Order of two Bloch levels at Z in an orthorhombic lattice with space group Pnnn

A particle in the infinite continuum has H = −∇² + V, with

V = −2 C₁ + 1.5 C₂ − 1.5 C₃ + 2.5 C₄
C₁ = sin x sin y
C₂ = sin y sin z
C₃ = cos 2x
C₄ = cos x cos y cos z

The coordinates are the phases bᵢ·r of the cell's reciprocal basis, so ∇² = ∂x² + 1.5∂y² + 2∂z², with energies in units of ħ²b₁²/2m. Reciprocal vectors G = (h, j, l) have integer entries, and |G|² = h² + 1.5j² + 2l².

At Bloch vector k = (0, 0, 1/2), sector A is even under (x, y, z) → (−x, −y, −z) and (x + π, y + π, −z). Sector B is even under (x + π, y + π, −z), and odd under (−x, −y, −z). Bound their lowest levels, E_A and E_B, and Δ = E_B − E_A.

Bounds are rounded outwards (lower ones down, upper ones up), and each term in a sum's upper bound is rounded up. Percentages and bounds on Δ come from the printed numbers.

Term by term V ≥ −(2×1 + 1.5×1 + 1.5×1 + 2.5×1) = −7.5, and subdividing the cell proves V ≥ v = −4.01.

Sector A has symmetrized waves of kinetic energy 0.5, 1.5, 2, …, of which eight are needed.

function | kinetic energy t | mean square
f₁ = cos(z/2) | 0.5 | 1/2
f₂ = sin y sin(z/2) | 2 | 1/4
f₃ = cos(x + y) cos(z/2) | 3 | 1/4
f₄ = cos(x − y) cos(z/2) | 3 | 1/4
f₅ = cos 2x cos(z/2) | 4.5 | 1/4
f₆ = sin y sin(3z/2) | 6 | 1/4
f₇ = cos(x + y) cos(3z/2) | 7 | 1/4
f₈ = cos(x − y) cos(3z/2) | 7 | 1/4

C₁f₁ = −(1/2) f₃ + (1/2) f₄
C₂f₁ = (1/2) f₂ + (1/2) f₆
C₃f₁ = f₅
C₄f₁ = (1/4) f₃ + (1/4) f₄ + (1/4) f₇ + (1/4) f₈
Vf₁ = 0.75 f₂ + 1.625 f₃ − 0.375 f₄ − 1.5 f₅ + 0.75 f₆ + 0.625 f₇ + 0.625 f₈

So f₁ has energy θ = 0.5, and squared couplings (after normalization) w₂ = 0.75²/2 = 0.28125, w₃ = 1.625²/2 = 1.3203125, w₄ = 0.375²/2 = 0.0703125, w₅ = 1.5²/2 = 1.125, w₆ = 0.75²/2 = 0.28125, w₇ = 0.625²/2 = 0.1953125 and w₈ = 0.625²/2 = 0.1953125. Orthogonal to f₁, H ≥ t + v ≥ 1.5 − 4.01 = −2.51. By the Schur complement, any E below −2.51 with Σ w/(t + v − E) ≤ θ − E is a lower bound. At E = −2.52 the sum is 0.28125/0.51 + 1.390625/1.51 + 1.125/3.01 + 0.28125/4.51 + 0.390625/5.51 ≤ 0.552 + 0.921 + 0.374 + 0.063 + 0.071 = 1.981, and θ − E = 3.02, so E_A ≥ −2.52. Temple's inequality gives nothing from f₁, since −2.51, the bound on the sector's second level, doesn't exceed θ. V averages 0 in f₃, so f₁ + u f₃ has energy (0.5 + 1.625 u + 1.5 u²)/(1 + 0.5 u²), and u = −0.55 gives E_A ≤ 0.06.

Sector B starts at t = 1.5, 2, 3, …, of which twelve are needed.

function | t | mean square
g₁ = cos x sin(z/2) | 1.5 | 1/4
g₂ = cos y sin(z/2) | 2 | 1/4
g₃ = sin(x + y) cos(z/2) | 3 | 1/4
g₄ = sin(x − y) cos(z/2) | 3 | 1/4
g₅ = cos(2x + y) sin(z/2) | 6 | 1/4
g₆ = cos(2x − y) sin(z/2) | 6 | 1/4
g₇ = cos y sin(3z/2) | 6 | 1/4
g₈ = sin(x + y) cos(3z/2) | 7 | 1/4
g₉ = sin(x − y) cos(3z/2) | 7 | 1/4
g₁₀ = cos 3x sin(z/2) | 9.5 | 1/4
g₁₁ = cos(2x + y) sin(3z/2) | 10 | 1/4
g₁₂ = cos(2x − y) sin(3z/2) | 10 | 1/4

C₁g₁ = −(1/4) g₅ + (1/4) g₆
C₂g₁ = (1/4) g₃ − (1/4) g₄ − (1/4) g₈ + (1/4) g₉
C₃g₁ = (1/2) g₁ + (1/2) g₁₀
C₄g₁ = −(1/4) g₂ − (1/8) g₅ − (1/8) g₆ + (1/4) g₇ + (1/8) g₁₁ + (1/8) g₁₂
Vg₁ = −0.75 g₁ − 0.625 g₂ + 0.375 g₃ − 0.375 g₄ + 0.1875 g₅ − 0.8125 g₆ + 0.625 g₇ − 0.375 g₈ + 0.375 g₉ − 0.75 g₁₀ + 0.3125 g₁₁ + 0.3125 g₁₂

Here θ = 1.5 − 0.75 = 0.75, and w₂ = 0.625² = 0.390625, w₃ = 0.375² = 0.140625, w₄ = 0.375² = 0.140625, w₅ = 0.1875² = 9/256, w₆ = 0.8125² = 169/256, w₇ = 0.625² = 0.390625, w₈ = 0.375² = 0.140625, w₉ = 0.375² = 0.140625, w₁₀ = 0.75² = 0.5625, w₁₁ = 0.3125² = 25/256 and w₁₂ = 0.3125² = 25/256. E must stay below 2 − 4.01 = −2.01. At E = −2.19 the sum is 0.390625/0.18 + 0.28125/1.18 + 1.0859375/4.18 + 0.28125/5.18 + 0.5625/7.68 + 0.1953125/8.18 ≤ 2.171 + 0.239 + 0.260 + 0.055 + 0.074 + 0.024 = 2.823, and θ − E = 2.94, so E_B ≥ −2.19. Temple fails, as −2.01 ≤ θ. V averages 0 in g₂, so g₁ + u g₂ has energy (0.75 − 1.25 u + 2 u²)/(1 + u²), and u = 0.41 gives E_B ≤ 0.50.

So far −2.25 ≤ Δ ≤ 3.02, which leaves the order open. Now let P project on a sector's n functions of least kinetic energy, listed above or not. Ritz's upper bound ignores the rest. Schur's lower bound keeps the couplings to them, but lowers V to −4.01 among them. Aronszajn's lowers W = V + 4.01 ≥ 0 to WP(PWP)⁻¹PW, and also bounds the second level, which Temple's inequality needs.

sector | n | Ritz (upper) | Schur | Aronszajn | Temple | (upper − best lower)/splitting | time
A | 1 | 0.50 | −2.52 | −2.52 | no bound | 693% | 5 ms
A | 3 | 0.28 | −1.91 | −1.51 | no bound | 411% | 3 ms
A | 7 | −0.29 | −0.62 | −0.57 | −1.56 | 64% | 3 ms
A | 16 | −0.418 | −0.482 | −0.475 | −0.784 | 13% | 4 ms
A | 40 | −0.4577 | −0.4613 | −0.4611 | −0.4947 | 0.78% | 8 ms
A | 90 | −0.460486 | −0.460514 | −0.460514 | −0.461050 | 0.0064% | 21 ms
A | 201 | −0.46051056 | −0.46051065 | −0.46051065 | −0.46051326 | 2.1×10⁻⁵% | 74 ms
B | 1 | 0.75 | −2.19 | −2.04 | no bound | 640% | 4 ms
B | 4 | 0.37 | −0.45 | −0.29 | no bound | 151% | 4 ms
B | 9 | 0.12 | −0.12 | −0.10 | −1.02 | 50% | 5 ms
B | 21 | −0.004 | −0.033 | −0.031 | −0.184 | 6.2% | 6 ms
B | 48 | −0.0227 | −0.0251 | −0.0250 | −0.0495 | 0.53% | 10 ms
B | 107 | −0.024619 | −0.024643 | −0.024642 | −0.025100 | 0.0053% | 24 ms
B | 242 | −0.02463988 | −0.02463991 | −0.02463991 | −0.02464047 | 6.9×10⁻⁶% | 0.1 s

Hence 0.43587065 ≤ Δ ≤ 0.43587077, and A is lower. Among all the levels at this k (uncertified), E_A is shared by bands 1 and 2 and E_B is shared by bands 3 and 4.

First-order perturbation theory gives Δ = 0.25. Second order gives 0.5 − 0.28125/1.5 − 1.390625/2.5 − 1.125/4 − 0.28125/5.5 − 0.390625/6.5 ≈ −0.636 for A, which is provably too low, by about 40% of |Δ|. For B it gives 0.75 − 0.390625/0.5 − 0.28125/1.5 − 1.0859375/4.5 − 0.28125/5.5 − 0.5625/8 − 0.1953125/8.5 ≈ −0.604, which is provably too low, by about 133% of |Δ|.

Against E_A ≈ −0.461, at n = 7 the Ritz value, −0.295, is 0.166 too high and the Schur bound, −0.616, is 0.155 too low. The omitted part of the state has mean kinetic energy 7.3 and mean potential −0.8 (uncertified), where the bound assumes −4.01. Giving every omitted function the least of their kinetic energies, 5.5, makes the Schur bound −0.855, which multiplies its error by 2.5. Using the floor −7.5 instead makes the Schur bound −2.070, which multiplies its error by 10.